Ground state of a quantum graph with one independent loop and eight Dirichlet ends

The wires are AB, AC, BD, CE, DF, DL, EG, GH, HI, IJ, IK, JL, AO, BO, CO, EO, GO, HO, JO, LO of length 1. On each, the Hamiltonian is −d²/dx². At an end marked O, ψ = 0. At the vertices A to L, ψ is continuous and its outgoing slopes add up to zero. Bound the lowest level λ₁.

Bounds are rounded outwards (lower ones down, upper ones up), and the tabulated energies are rounded up. Gaps come from the printed bounds.

The total length is 20, and cutting DF or IK would isolate a part from O, so rearrangement onto an interval with one free end gives λ₁ ≥ π²/1600 ≥ 0.00616.

The torsion function w solves −w″ = 1. Its vertex values, named after the vertices, obey Σ(own − neighbour's)/ℓ = Σℓ/2, summed over a vertex's wires, of lengths ℓ:

6A − 2B − 2C = 3
−2A + 6B − 2D = 3
−2A + 6C − 2E = 3
−2B + 6D − 2F − 2L = 3
−2C + 6E − 2G = 3
−2D + 2F = 1
−2E + 6G − 2H = 3
−2G + 6H − 2I = 3
−2H + 6I − 2J − 2K = 3
−2I + 6J − 2L = 3
−2I + 2K = 1
−2D − 2J + 6L = 3

So (A, B, C, D, E, F, G, H, I, J, K, L) = (103, 127, 95, 191, 95, 220, 103, 127, 191, 139, 220, 139)/58.

wire | ℓ | w, with x from the first end | maximum | ∫w | ∫w²
AB | 1 | 103/58 + 53x/58 − x²/2 | 2.193 at x = 53/58 | 2.066 | 4.284
AC | 1 | 103/58 + 21x/58 − x²/2 | 1.841 at x = 21/58 | 1.790 | 3.208
BD | 1 | 127/58 + 93x/58 − x²/2 | 3.293 at D | 2.825 | 8.082
CE | 1 | 95/58 + x/2 − x²/2 | 1.763 at x = 1/2 | 1.721 | 2.964
DF | 1 | 191/58 + x − x²/2 | 110/29 at F | 3.626 | 13.173
DL | 1 | 191/58 − 23x/58 − x²/2 | 3.293 at D | 2.928 | 8.642
EG | 1 | 95/58 + 37x/58 − x²/2 | 1.841 at x = 37/58 | 1.790 | 3.208
GH | 1 | 103/58 + 53x/58 − x²/2 | 2.193 at x = 53/58 | 2.066 | 4.284
HI | 1 | 127/58 + 93x/58 − x²/2 | 3.293 at I | 2.825 | 8.082
IJ | 1 | 191/58 − 23x/58 − x²/2 | 3.293 at I | 2.928 | 8.642
IK | 1 | 191/58 + x − x²/2 | 110/29 at K | 3.626 | 13.173
JL | 1 | 139/58 + x/2 − x²/2 | 2.522 at x = 1/2 | 2.480 | 6.151
AO | 1 | 103/58 − 37x/29 − x²/2 | 1.776 at A | 0.971 | 1.208
BO | 1 | 127/58 − 49x/29 − x²/2 | 2.190 at B | 1.178 | 1.789
CO | 1 | 95/58 − 33x/29 − x²/2 | 1.638 at C | 0.902 | 1.039
EO | 1 | 95/58 − 33x/29 − x²/2 | 1.638 at E | 0.902 | 1.039
GO | 1 | 103/58 − 37x/29 − x²/2 | 1.776 at G | 0.971 | 1.208
HO | 1 | 127/58 − 49x/29 − x²/2 | 2.190 at H | 1.178 | 1.789
JO | 1 | 139/58 − 55x/29 − x²/2 | 2.397 at J | 1.282 | 2.123
LO | 1 | 139/58 − 55x/29 − x²/2 | 2.397 at L | 1.282 | 2.123

For a positive function, the least value of −w″/w is a lower bound (Barta), so λ₁ ≥ 1/max w ≥ 0.2636. As a trial state, w gives λ₁ ≤ ∫w/∫w² ≈ 39.34/96.21, at most 0.4089.

Grounding one more vertex (ψ = 0 there) gives a lowest level of at most λ₂. The new torsion function peaks at 3.720 for A, 3.644 for B, 3.713 for C, 3.455 for D, 3.713 for E, 3.618 for F, 3.720 for G, 3.644 for H, 3.455 for I, 3.168 for J, 3.618 for K and 3.168 for L. With J grounded it has A = 3933/2351, B = 9155/4702, C = 3695/2351, D = 6273/2351, E = 7251/4702, F = 14897/4702, G = 3655/2351, H = 3813/2351, I = 8515/4702, K = 5433/2351, L = 6533/4702 and peaks at F, so Barta gives λ₂ ≥ 0.315.

With more digits, the energy of w is 39.339/96.212 ≈ 0.40888, and its variance is 20/96.212 − 0.40888² ≈ 0.04069. Temple's inequality needs λ₂ above that energy, so 0.315 is of no use with w. Each further step solves −v″ = w and replaces w by v. The table gives its energy and variance, and Temple's bound both with λ₂ ≥ 0.315 and with λ₂ ≥ 0.533, which an exact count of levels proves.

step | upper | variance | lower, with 0.315 | with 0.533 | smaller gap/upper | time so far
1 | 0.4089 | 0.04069 | no bound | 0.0810 | 80% | <1 ms
2 | 0.384441 | 0.002562 | no bound | 0.3671 | 4.5% | 3 ms
3 | 0.3806 | 0.00043 | no bound | 0.3777 | 0.76% | 5 ms
4 | 0.379927 | 7.5×10⁻⁵ | no bound | 0.37943 | 0.13% | 8 ms

With the bound on λ₂ at 1.40 times the last energy, this converges slowly. On a wire of length ℓ, a solution of energy k² is fixed by its end values, which allows an exact count. The number of levels below k² is Σ⌊kℓ/π⌋ plus the number of negative Gaussian pivots of the vertex matrix with diagonal Σ cot kℓ and off-diagonals −1/sin kℓ.

Here every kℓ is below π, so only the pivots count.

k | pivots, A to L | count
0.6162 | 4.24, 3.53, 3.39, 3.35, 3.34, 0.517, 3.34, 3.34, 3.34, 3.34, 0.275, 0.0020 | 0
0.6163 | 4.24, 3.53, 3.39, 3.35, 3.34, 0.516, 3.34, 3.34, 3.34, 3.34, 0.275, −0.0010 | 1

The count alone gives 0.37970 ≤ λ₁ ≤ 0.37983.